Error bounds on the kinetic energy of trans-HOPO

HOPO is a chain H–O–P–O′ with dihedral angle τ (0° is cis), with z pointing from O to P and H in the yz plane on the +y side. It has O–H = 0.97 Å, O–P = 1.65 Å, O′–P = 1.48 Å, ∠HOP = 112°, ∠O′PO = 108° and τ = 180°. Ĥ is the Coulomb Hamiltonian of 14 electrons (18 more are frozen) in 10 orbitals: 9a′² 10a′² 11a′² 2a″² 12a′² 3a″² 13a′² of Hartree–Fock (RHF) in cc-pVDZ, and the lowest 3 of the 4 virtual combinations closest to the STO-3G space. Its rounded integrals define a finite-basis problem, not the continuum one. Energies are in mEh, with totals counted from E(RHF) = −491.061 Eh. The Fock levels are 9a′ −806 (43% on O), 10a′ −680 (49% on O), 11a′ −611 (46% on O′), 2a″ −582 (71% on O), 12a′ −521 (71% on O′), 3a″ −482 (66% on O′), 13a′ −424 (45% on P), 4a″ 143 (70% on P), 14a′ 381 (58% on P) and 15a′ 512 (41% on P). Percentages are uncertified weights of orbitals on atoms and, below, of vectors in excitations i → a of the RHF determinant (only the largest are listed).

ψ is the lowest of 2528 ¹A′ states (in Cs), and A is the kinetic energy, ½Σp² over the 14 active electrons (in Eh). Operators are projected on these states. Enclose ⟨A⟩ in ψ from the means E, a and standard deviations σ, Δ of Ĥ, A in trial states φ: configuration interaction truncated by excitation rank. A sharp floor under the second level may be used. Bounds are rounded outwards. Widths are taken from the printed bounds; other table entries, intermediate steps and diagnostics use unrounded values.

As an exception, ratios quoted in the text come from the printed numbers. Bounds on sin θ are rounded up, and the worst-case cos θ down.

The one-electron matrix of A has the rounded eigenvalues 1.62, 1.65, 1.75, 2.2, 2.21, 2.3, 2.66, 3.07, 3.62, 3.82. Filling the unrounded ones from either end with 7 pairs gives A₋ = 28.7 ≤ A ≤ A₊ = 39.8. Shell by shell, RHF gives 2×2.206 (9a′) + 2×2.093 (10a′) + 2×2.447 (11a′) + 2×1.967 (2a″) + 2×2.163 (12a′) + 2×2.066 (3a″) + 2×2.119 (13a′) ≈ 30.12. The determinant's Δ² = 2×0.642² (9a′ → 15a′) + 2×0.465² (2a″ → 4a″) + 2×0.355² (12a′ → 14a′) + 2×0.234² (10a′ → 15a′) + 2×0.233² (3a″ → 4a″) + 2×0.199² (9a′ → 14a′) + … ≈ 1.42², and its σ² = 288² is 12% 3a″² → 4a″², 8.2% 12a′ 3a″ → 4a″ 14a′ and 5.6% 3a″ 13a′ → 4a″ 15a′. The second ¹A′ level (72% 3a″ → 4a″), rounded down, is β = 266. A verified Cholesky factorization of Ĥ − β plus a rank-one term proves that only ψ lies below it (this step needs the whole matrix, and is not timed below).

Write ψ = φ cos θ + χ sin θ, with χ ⊥ φ. Any admixture of levels above β adds to the spread of φ's energy, so (Temple, Eckart) tan θ ≤ σ/(β − E), which for CISD is 107.3/(266 + 57.3): at worst, sin θ = 0.315 and cos θ = 0.9490. If B ⪰ 0 has mean b in φ, Cauchy–Schwarz gives ⟨B⟩ ≥ ⟨ψ|B|φ⟩²/b ≥ (b cos θ − Δ sin θ)²/b for a positive bracket (Weinhold). Here a = 30.13 and Δ = 1.353. For B = A − 28.7 the bracket is 1.43×0.9490 − 1.353×0.315 = 0.93, so ⟨A⟩ ≥ 28.7 + 0.93²/1.43 ≈ 29.3. For B = 39.8 − A the bracket is 9.67×0.9490 − 1.353×0.315 = 8.75, so ⟨A⟩ ≤ 39.8 − 8.75²/9.67 ≈ 31.9.

The same steps for each trial state, with the milliseconds taken to find it, give:
φ | dimension | ms | E | σ | a | Δ | sin θ ≤ | lower | upper
RHF | 1 | <0.1 | 0.0 | 288 | 30.12 | 1.42 | 0.735 | A₋ | 36.7
CISD | 136 | 0.9 | −57.3 | 107 | 30.13 | 1.35 | 0.315 | 29.3 | 31.9
CISDT | 604 | 16 | −61.1 | 49.9 | 30.16 | 1.38 | 0.151 | 29.7 | 30.8
CISDTQ | 1528 | 520 | −62.0 | 15.0 | 30.16 | 1.38 | 0.0457 | 30.03 | 30.32
CISDTQ5 | 2268 | 1900 | −62.1 | 3.43 | 30.165 | 1.38 | 0.0105 | 30.136 | 30.196

The RHF value, 30.1226, is first excluded by CISDTQ5, and that proves that correlation in this space raises ⟨A⟩ by 0.013 to 0.074 Eh. The width at CISDTQ5 is 141% of 0.0427, the distance from RHF's 30.1226 to the uncertified true 30.1653.

Diagonalization (uncertified) gives E₀ = −62.08 and ⟨A⟩ = 30.1653, and locates the slack. For some of the trial states, the table compares the bound on sin θ that an exact E₀ would allow with the true value, and then shows what the error χ is made of and how much it changes ⟨A⟩:
φ | E − E₀ | Eckart's √((E − E₀)/(β − E₀)) | true sin θ | χ | cosine of χ and (A − a)φ | linear term, sin 2θ ⟨χ, Aφ⟩ | ⟨A⟩ − a
CISD | 4.7 | 0.13 | 0.052 | 71% triples | 0.17 | 0.024 | 0.034
CISDT | 0.96 | 0.055 | 0.020 | 91% quadruples | 0.026 | 0.0014 | 0.0034
CISDTQ | 0.054 | 0.013 | 0.0039 | 89% 5-fold excitations | 0.032 | 0.00035 | 0.00044
CISDTQ5 | 0.0026 | 0.0029 | 0.00078 | 98% 6-fold excitations | 0.0072 | 1.6×10⁻⁵ | 2.0×10⁻⁵

At CISDT, the bound on sin θ is 7.5 times the truth: it allows for an error only 328 above E₀, while the root-mean-square excitation is 2480. For CISDT, (A − a)φ is 78% singles and χ mainly quadruples, and taking the two as parallel overstates the linear term 38-fold.

With CISDTQ5's sin θ ≤ 0.0105, other observables are bounded too:
observable | range | RHF | a | Δ | lower | upper
electric field gradient at O′, Σq(3x² − r²)/r⁵ over all other charges q, about that nucleus (in a.u.) | [−7.3, 7.3] | 0.94 | 1.06 | 2.87 | 1.00 | 1.13
dipole moment μ_z, Σqz over all charges q, about the centre of nuclear charge (in D) | [−37.8, 26] | −1.04 | −0.97 | 5.12 | −1.09 | −0.86

Varying O–P, with new orbitals, CISDTQ5 gives:
O–P | β − E | σ | sin θ ≤ | range | a | Δ | lower | upper
1.40 Å | 361 | 2.97 | 0.00824 | [28.7, 40.5] | 30.727 | 1.55 | 30.701 | 30.754
1.65 Å | 328 | 3.43 | 0.0105 | [28.7, 39.8] | 30.165 | 1.38 | 30.136 | 30.196
1.90 Å | 265 | 6.78 | 0.0256 | [28.8, 39.5] | 29.87 | 1.20 | 29.80 | 29.94
2.20 Å | 188 | 9.47 | 0.0502 | [28.5, 38.9] | 29.66 | 1.17 | 29.53 | 29.80
2.60 Å | 124 | 12.2 | 0.0981 | [28.43, 38.36] | 29.56 | 1.16 | 29.33 | 29.87

So ⟨A⟩ falls at each step up to 1.90 Å.